Spin-polarized electrons in a Landau level at ν = 1/4 with V₁, V₃, V₅ and V₇ repulsion: bounds in the thermodynamic limit

Spin-polarized electrons are restricted to a Landau level of the infinite plane, at filling ν = 1/4. Pairs of relative angular momentum m have the energies V₁ = 1, V₃ = 1, V₅ = 1 and V₇ = 1, and the others none. The magnetic length is 1. Bound e, the least energy per particle of a translation-invariant state.

Bounds are rounded outwards (lower ones down, upper ones up). Gaps come from the printed numbers.

Uniform Hartree–Fock has e₀ = 2ν Σ V_m = 2. Fourier components b_G of the local filling add Σ b_G² U(G)/(2ν), where U = 4 Σ V_m L_m(G²) exp(−G²/2) = (16 − 64 G² + 68 G⁴ − (92/3) G⁶ + (20/3) G⁸ − (11/15) G¹⁰ + (7/180) G¹² − (1/1260) G¹⁴) exp(−G²/2). These periodic states (the crystals are triangular), averaged over translations, bound e from above. Each shows its first shells with |b_G| > 0.002, with U at the unrounded G, and r collects the other shells and the rounding.
Stripes of wave number 0.95, G ≈ 0.95, 1.90, 2.85: e₀ + 2·[2·0.225²·(−3.128) + 2·0.159²·(−1.520) + 2·0.075²·(−0.752) + r] ≤ 1.180, with r ≈ −0.008.
Electron crystal, G ≈ 1.35, 2.33, 2.69: e₀ + 2·[6·0.159²·(−0.110) + 6·0.064²·(−1.055) + 6·0.041²·(−0.493) + r] ≤ 1.902, with r ≈ −0.0016.
Two-electron bubbles, G ≈ 0.95, 1.65, 1.90: e₀ + 2·[6·0.154²·(−3.118) + 6·0.041²·(−0.389) + 6·0.009²·(−1.533) + r] ≤ 1.039, with r ≈ −0.0324.
Three-electron bubbles, G ≈ 0.78, 1.35, 1.56: e₀ + 2·[6·0.153²·(−2.795) + 6·0.037²·(−0.110) + 6·0.005²·(−0.016) + r] ≤ 1.120, with r ≈ −0.047.

The pair projector on m has the Fourier transform 4π L_m(q²) exp(−q²/2), with Laguerre's L_m. A positive-definite interaction costs at least its Hartree energy less its self-energy, which for that projector is ν − (−1)^m per particle. Pairs with even m don't occur, so their energies can be changed freely, and the others can be lowered. So use any pair energies w_m with w_m ≤ V_m for odd m and P(x) = Σ w_m L_m(x) ≥ 0 for x = q² ≥ 0. Then e ≥ −(3/4) Σ_even w_m + (5/4) Σ_odd w_m.
With w₀, …, w₈ = 1.546, 1, 0.824, 0.626, 0.5, 0.353, 0.248, 0.135, 0.067, Σ w_m L_m(x) = 5.299 − 11.26 x + 17.663 x²/2! − 19.593 x³/3! + 15.4 x⁴/4! − 8.428 x⁵/5! + 3.069 x⁶/6! − 0.671 x⁷/7! + 0.067 x⁸/8!. An exact root count shows P ≥ 0, with local minima of 0.00013 at q ≈ 1.16, 0.00073 at q ≈ 2.28, 0.041 at q ≈ 3.40 and 1.7 at q ≈ 4.68. So e ≥ (−3/4)·3.185 + (5/4)·2.114 ≥ 0.253.

The table gives the best such bound, with w_m to six places, as more m are used, so its rows are separate certificates that can beat the more coarsely rounded working above. It also describes the dual optimum (uncertified): the rings where P = 0, which carry all its structure factor, and its pairs per particle in each channel, which would be 1/2 without correlations.
m ≤ | e ≥ | gap | first rings, q | pairs, m = 1, 3, … | time
0 | 0.000 | 108% | – | – | 5 ms
2 | 0.000 | 108% | – | – | 60 ms
4 | 0.000 | 108% | – | – | 60 ms
6 | 0.000 | 108% | – | – | 0.4 s
8 | 0.254 | 82% | 1.16, 2.28, 3.40 | 0.25, 0, 0, 0 | 0.3 s
12 | 0.258 | 81% | 1.16, 2.27, 3.38 | 0.26, 0, 0, 0 | 0.5 s
20 | 0.284 | 79% | 1.14, 2.22, 2.71 | 0.29, 0, 0, 0 | 0.6 s
32 | 0.295 | 77% | 1.13, 2.19, 2.44 | 0.30, 0, 0, 0 | 0.8 s
So 0.295 ≤ e ≤ 1.039, with the lower bound from the row m ≤ 32, whose own certificate isn't printed. Gaps are shares of e₀ − 1.039 = 0.961, and include the trial state's error.

Other fillings, with m ≤ 20:
ν | e ≥ | e ≤ | best state tried
1/6 | 0.000 | 0.521 | two-electron bubbles
1/3 | 0.799 | 1.751 | three-electron bubbles
2/5 | 1.341 | 2.403 | stripes of wave number 0.9
1/2 | 2.254 | 3.317 | stripes of wave number 0.9